Ising model on the garnet lattice, with J₁, J₂, J₃, Y and h

The infinite garnet lattice has sites (0,2,−3), (−1,0,−2), (3,0,−2), (0,−2,−1), (2,−3,0), (−2,−1,0), (2,1,0), (−2,3,0), (0,2,1), (−3,0,2), (1,0,2), (0,−2,3), repeated with periods (4,4,4), (4,−4,4) and (−4,4,4), with metric R² = x² + y² + z². Each site has a spin σ = ±1, and H = Σ J σᵢσⱼ + Σ Y σᵢσⱼσₖσₗ − Σ h σᵢ, counting each pair once, with couplings labelled by symmetry class. Y acts on every image of the tetrahedron (−2,−1,0), (2,1,0), (0,2,1), (1,0,2) (4 per site).

class | R² | example | pairs per site
1 | 6 | (2,1,0) to (0,2,1) | 2
2 | 14 | (−2,−1,0) to (0,2,1) | 4
3 | 16 | (2,−3,0) to (2,1,0) | 1

Bound the ground-state energy per site, E₀, for (J₁, J₂, J₃, Y, h) = (3, 2, 1, −1, 5), (20, 5, 5, −4, 78) and (20, 5, 12, −2, 96).

With spatial averages M = ⟨σ⟩, C = ⟨σᵢσⱼ⟩ and U = ⟨σᵢσⱼσₖσₗ⟩, the energy per site is E = 2J₁C₁ + 4J₂C₂ + J₃C₃ + 4YU − hM. An inequality that holds in every state of a small cluster can be averaged over all the cluster's symmetry images. That makes it a linear constraint on these moments in any configuration, periodic or not. Below, a, b, c, … are the values on a cluster's sites, in order, and brackets give the classes of their pairs. Each step adds a constraint that the last optimum violates, and minimizes E again. The steps were picked from a wider search, with the final certificate known.

For (3, 2, 1, −1, 5), E = −5M + 6C₁ + 8C₂ + C₃ − 4U. Term by term, E ≥ −24 at the moments (M, C₁, C₂, C₃, U) = (1, −1, −1, −1, 1).
On the pair a (2,1,0), b (0,2,1) [in class 1], L₁ = ⟨(1−a)(1−b)⟩ = 1 − 2M + C₁ ≥ 0. It was −2 at the last optimum; now linear programming gives E ≥ −19 at (0, −1, −1, −1, 1).
On the triangle a (−2,−1,0), b (0,2,1), c (1,0,2) [bc in class 1; ab, ac in 2], ⟨(a+b+c)²⟩ = 3 + 2C₁ + 4C₂ ≥ 1, as the sum is odd, so L₂ = 1 + C₁ + 2C₂ ≥ 0. It was −2; now E ≥ −12 at (1, 1, −1, −1, 1).
On (2,−3,0), (2,1,0) [in class 3], L₃ = ⟨(1−a)(1−b)⟩ = 1 − 2M + C₃ ≥ 0. It was −2; now E ≥ −11 at (0, −1, 0, −1, 1).
On (2,1,0), (0,2,1), (1,0,2) [all pairs in class 1], (a+b+c)² ≥ 1 gives L₄ = 1 + 3C₁ ≥ 0. It was −2; now E ≥ −32/3 at (1/3, −1/3, −1/3, −1/3, 1).
On a (−1,0,−2), b (−2,−1,0), c (2,1,0), d (0,2,1), e (1,0,2), add these lines, whose means follow the arrows:
  ab − ce → 0, in class 1
  ac + ad + bd + be → 4C₂
  −(acde + bcde) → −2U
Over 2⁵ states the least sum is −2, so L₅ = 1 + 2C₂ − U ≥ 0. It was −2/3; now E ≥ −8 at (1/3, −1/3, −1/3, −1/3, 1/3).
On the octahedron a (−1,0,−2), b (0,−2,−1), c (−2,−1,0), d (2,1,0), e (0,2,1), f (1,0,2), add:
  −2(a + b + c + d + e + f) → −12M
  ab + ac + bc + de + df + ef → 6C₁
  ad + ae + bd + bf + ce + cf → 6C₂
  −(abcd + abce + abcf + adef + bdef + cdef) → −6U
Over 2⁶ states the least sum is −6, so L₆ = 1 − 2M + C₁ + C₂ − U ≥ 0. It was −2/3; now E ≥ −7 at (0, −1/3, −1/3, −1, 1/3).
On a (−1,0,−2), b (−2,−1,0), c (2,1,0), d (−2,3,0), e (0,2,1), f (−3,0,2), g (1,0,2), add:
  2(bf + de) + ab + cg + eg → 7C₁
  2(be + df + ef) + ad + ae + bg → 9C₂
  2bd + fg → 3C₃
  af − cd → 0, in a further class 4′, with R² = 20
Over 2⁷ states the least sum is −5, so L₇ = 5 + 7C₁ + 9C₂ + 3C₃ ≥ 0. It was −10/3; now E ≥ −109/18 at (−1/6, −1/3, 0, −8/9, 1).
On the sites of L₅, add:
  ab → C₁
  −(acde + bcde) → −2U
Over 2⁵ states the least sum is −1, so L₈ = 1 + C₁ − 2U ≥ 0. It was −4/3; now E ≥ −53/9 at (0, −1/3, −1/3, 1/9, 1/3).
The certificate is E + 53/9 = (25/72)L₄ + (5/4)L₅ + (5/2)L₆ + (1/3)L₇ + (1/8)L₈, in which no term is negative. From above, a search of periodic cells suggests σ = −1 only at (1,0,−6), (0,−2,−5), (0,2,−3), (3,0,−2), (0,−2,−1), (4,2,−1), (0,2,1), (1,0,2), (5,0,2), (−1,4,2), (3,4,2), (2,−1,4), (−2,5,4), (−1,0,6), (3,0,6), (1,4,6), (0,2,9), (1,0,10), with periods (8,0,0), (0,8,0), (4,4,12) (36-site cell). Per cell 48 of 72, 96 of 144 and 16 of 36 pairs are antiparallel, which matches the optimum, so E₀ = −53/9.
Relative to the ordering energy (a uniformly random configuration’s energy minus this one’s), 53/9, the gap went 308%, 223%, 104%, 87%, 81%, 36%, 19%, 2.8%, 0, and dropping one constraint reopens it to 19% (L₅), 28% (L₆), 19% (L₇) or 2.8% (L₈). Dropping just L₄ costs nothing. The simpler choice of σ = −1 only where y ≡ 0, 1 mod 4 (12-site cell) has moments (0, −1/3, −1/3, 1, 1/3), so the certificate's nonzero term is L₇ = 8/3, and it lies (1/3)·(8/3) = 8/9 above the lower bound.

For (20, 5, 5, −4, 78), E = −78M + 40C₁ + 20C₂ + 5C₃ − 16U. With L₁ to L₈, E ≥ −1127/27 at (1/3, −1/3, −5/27, −1/3, −5/27).
On the tetrahedron a (0,−2,−1), b (2,−3,0), c (2,1,0), d (1,0,2) [ab, cd in 1; ac, ad, bd in 2; bc in 3], ⟨(a+b+c+d−1)²⟩ = 5 − 8M + 4C₁ + 6C₂ + 2C₃ ≥ 1, so L₉ = 2 − 4M + 2C₁ + 3C₂ + C₃ ≥ 0. It was −8/9; now E ≥ −365/9 at (1/3, −1/3, 1/9, −1/3, 1/9).
On the sites of L₆, add:
  −2(a + b + c + d + e + f) → −12M
  2(ab + ac + bc + de + df + ef) → 12C₁
  −(abcd + abce + abcf + adef + bdef + cdef) → −6U
Over 2⁶ states the least sum is −6, so L₁₀ = 1 − 2M + 2C₁ − U ≥ 0. It was −4/9; now E ≥ −39 at (1/2, 0, 0, 0, 0).
On a (−1,0,−2), b (−4,2,−1), c (−2,−1,0), d (2,1,0), e (−2,3,0), f (0,2,1), g (−3,0,2), k (1,0,2), add:
  −2d − 3(a + b + g) − 4(e + k) − 5c − 6f → −30M
  2(dk + ef + fk) + ac + be + cg + df → 10C₁
  2cf + ab + ae + af + bc + bg + ck + eg + fg → 10C₂
  2ce + gk → 3C₃
  bf − de → 0, in class 4′
  −(adfk + cdfk) → −2U
Over 2⁸ states the least sum is −13, so L₁₁ = 13 − 30M + 10C₁ + 10C₂ + 3C₃ − 2U ≥ 0. It was −2; now E ≥ −107/3 at (2/3, 1/3, 1/3, 1/3, 1/3).
The certificate is E + 107/3 = (4/3)L₁ + (10/3)L₆ + (28/3)L₁₀ + (5/3)L₁₁. Take σ = −1 only where z ≡ 1 mod 2 (12-site cell). Per cell 16 of 24, 32 of 48 and 0 of 12 pairs are antiparallel, and the moments are (1/3, −1/3, −1/3, 1, −1/3), so E₀ = −107/3.
Relative to the ordering energy, 107/3, the gap went 17%, 14%, 9.3%, 0, and dropping one constraint reopens it to 0.93% (L₁), 4.5% (L₆), 13% (L₁₀) or 9.3% (L₁₁).

For (20, 5, 12, −2, 96), E = −96M + 40C₁ + 20C₂ + 12C₃ − 8U. With L₁ to L₁₁, E ≥ −496/11 at (4/11, −3/11, 1/11, −3/11, −3/11).
On the sites of L₇, add:
  −2(b + c + d + f + g) − 3(a + e) → −16M
  ab + bf + ce + cg + de + eg → 6C₁
  ac + ad + ae + be + df + ef → 6C₂
  bd + fg → 2C₃
  −aceg → −U
Over 2⁷ states the least sum is −7, so L₁₂ = 7 − 16M + 6C₁ + 6C₂ + 2C₃ − U ≥ 0. It was −2/11; now E ≥ −312/7 at (3/7, −1/7, 1/7, −1/7, −1/7).
The certificate is E + 312/7 = (76/7)L₁ + (38/7)L₃ + (32/7)L₁₀ + (2/7)L₁₁ + (20/7)L₁₂. Take σ = −1 only at (1,0,−6), (−2,1,−4), (3,0,−2), (0,−2,−1), (0,2,1), (5,0,2), (3,4,2), (2,−1,4), (−1,0,6), (1,0,10), with periods (8,0,0), (0,8,0), (4,4,12) (36-site cell). Per cell 40 of 72, 60 of 144 and 20 of 36 pairs are antiparallel, and the moments are (4/9, −1/9, 1/6, −1/9, −1/6), so −312/7 ≤ E₀ ≤ −394/9. The gap, (32/7)·(1/18) + (2/7)·(2/9) + (20/7)·(1/6) = 50/63, comes from L₁₀ = 1/18, L₁₁ = 2/9 and L₁₂ = 1/6. The search did not close it.
Relative to the ordering energy, 394/9, the gap went 3.0%, 1.8%, and dropping one constraint widens it to 17% (L₁), 17% (L₃), 7.2% (L₁₀), 2.3% (L₁₁) or 3.0% (L₁₂). The simpler choice of σ = −1 only where 3x + z ≡ 1, 3 mod 8 (12-site cell) has moments (1/3, −1/3, 1/3, −1/3, −1/3), so the certificate's nonzero terms are L₁₁ = 8/3 and L₁₂ = 4/3, and it lies (2/7)·(8/3) + (20/7)·(4/3) = 32/7 above the lower bound.

The searches whose results were kept took 2 s.